The saturation field of the spin-(1, ½) Heisenberg chain with four-spin exchange

Each cell n ∈ ℤ has spins aₙ and bₙ of lengths 1 and ½ (ħ = 1), and

H = H₀ − h Sᶻ_total, with H₀ = Σₙ [aₙ·bₙ + bₙ·aₙ₊₁ − 0.5 [(aₙ·bₙ)(aₙ₊₁·bₙ₊₁) + (bₙ·aₙ₊₁)(bₙ₊₁·aₙ₊₂)]].

Bracket h_sat, the least h at which the polarized state is a ground state.

Bounds and percentage ranges are rounded outwards (lower ends down, upper ends up). Excesses come from the printed numbers.

The polarized state has ⟨H₀⟩ = 2 × 1/2 − 2 × 0.5 × 1/4 = 0.75 per cell. A magnon (one spin lowered by a step) of momentum k costs an eigenvalue of h + T, where the Hermitian matrix T has

T_aa = −0.5, T_bb = −1, T_ab = 0.25√2 (1 + e^(−ik)).

With u = cos k, det(h + T) = h² − 1.5h − 0.25u + 0.25. This is h(h − 1.5) at k = 0 and (h − 1)(h − 0.5) at k = π. Over all k, the largest root in h occurs at k = 0. Below it a magnon lowers the energy, so h_sat ≥ h₁ = 1.5, where det(h + T) = −0.25(u − 1).

N magnons that change H₀ by E prove h_sat ≥ −E/N. A site named twice is lowered twice. On Bloch sums of the magnon pairs a₁a₂, a₁b₂, b₁b₂ and b₁a₃ with momentum 0, H₀ changes by [[−1.25, 0.375√2, −0.5, 0.375√2], [0.375√2, −1.75, 0.5√2, 0], [−0.5, 0.5√2, −3, 0.5√2], [0.375√2, 0, 0.5√2, −1.75]], with lowest level at most −3.8112, so h_sat ≥ 1.9056, above h₁. Each row below limits the span from the first magnon to the last, in sites ordered a₁, b₁, a₂, …, which cramps the larger N.

N | greatest span | states | momentum | mean span | h_sat ≥ | above h₁?
2 | 48 | 97 | 0 | 2.1 | 2.1597 | yes
3 | 24 | 600 | 0 | 4.2 | 2.3394 | yes
4 | 12 | 644 | 0 | 6.3 | 2.4413 | yes
5 | 8 | 404 | 0 | 7.7 | 2.3778 | yes
6 | 6 | 144 | 0 | 5.5 | 1.4404 | no

The four magnons favour b₁b₂b₃b₄ (35%), a₁b₂b₃b₄ (6.9%) and b₁b₂b₃a₅ (6.9%), with the rest spread over other configurations. A matrix-product state of bond dimension 16 has ⟨H₀⟩ ≤ −2.02381 and ⟨Sᶻ⟩ ≥ 0.49999 per cell, which gives h_sat ≥ (0.75 + 2.02381)/(1.5 − 0.49999) ≥ 2.7737.

From above, H is the sum of the translates of

K = (1/2) (a₂·b₂ + a₃·b₃ + b₁·a₂ + b₂·a₃) − (1/2) [(a₂·b₂)(a₃·b₃) + (b₁·a₂)(b₂·a₃)] − h[(1/2) (aᶻ₂ + aᶻ₃) + (1/3) (bᶻ₁ + bᶻ₂ + bᶻ₃)],

whose polarized state lies below all its states with 1, 2, 3 and 4 magnons beyond h ≈ 1.826, 2.931, 2.821 and 1.780 respectively (no larger number needs more than the highest of these), so h_sat ≤ 2.931. Longer runs of sites, and added terms that cancel between translates, give these upper bounds:

best cluster tried of each length | equal shares | best terms added | excess over 2.7737 | time
b₁…b₃ | 2.931 | 2.807 | 1.2% | 0.1 s
a₁…b₃ | 3.483 | 2.802 | 1.0% | 0.2 s
b₁…b₄ | 2.955 | 2.7807 | 0.25% | 0.8 s

So 2.7737 ≤ h_sat ≤ 2.7807, which exceeds h₁ by 84.9 to 85.4%. The lower bound comes from the matrix-product state, and the upper from the row b₁…b₄, by separate certificates that are not printed.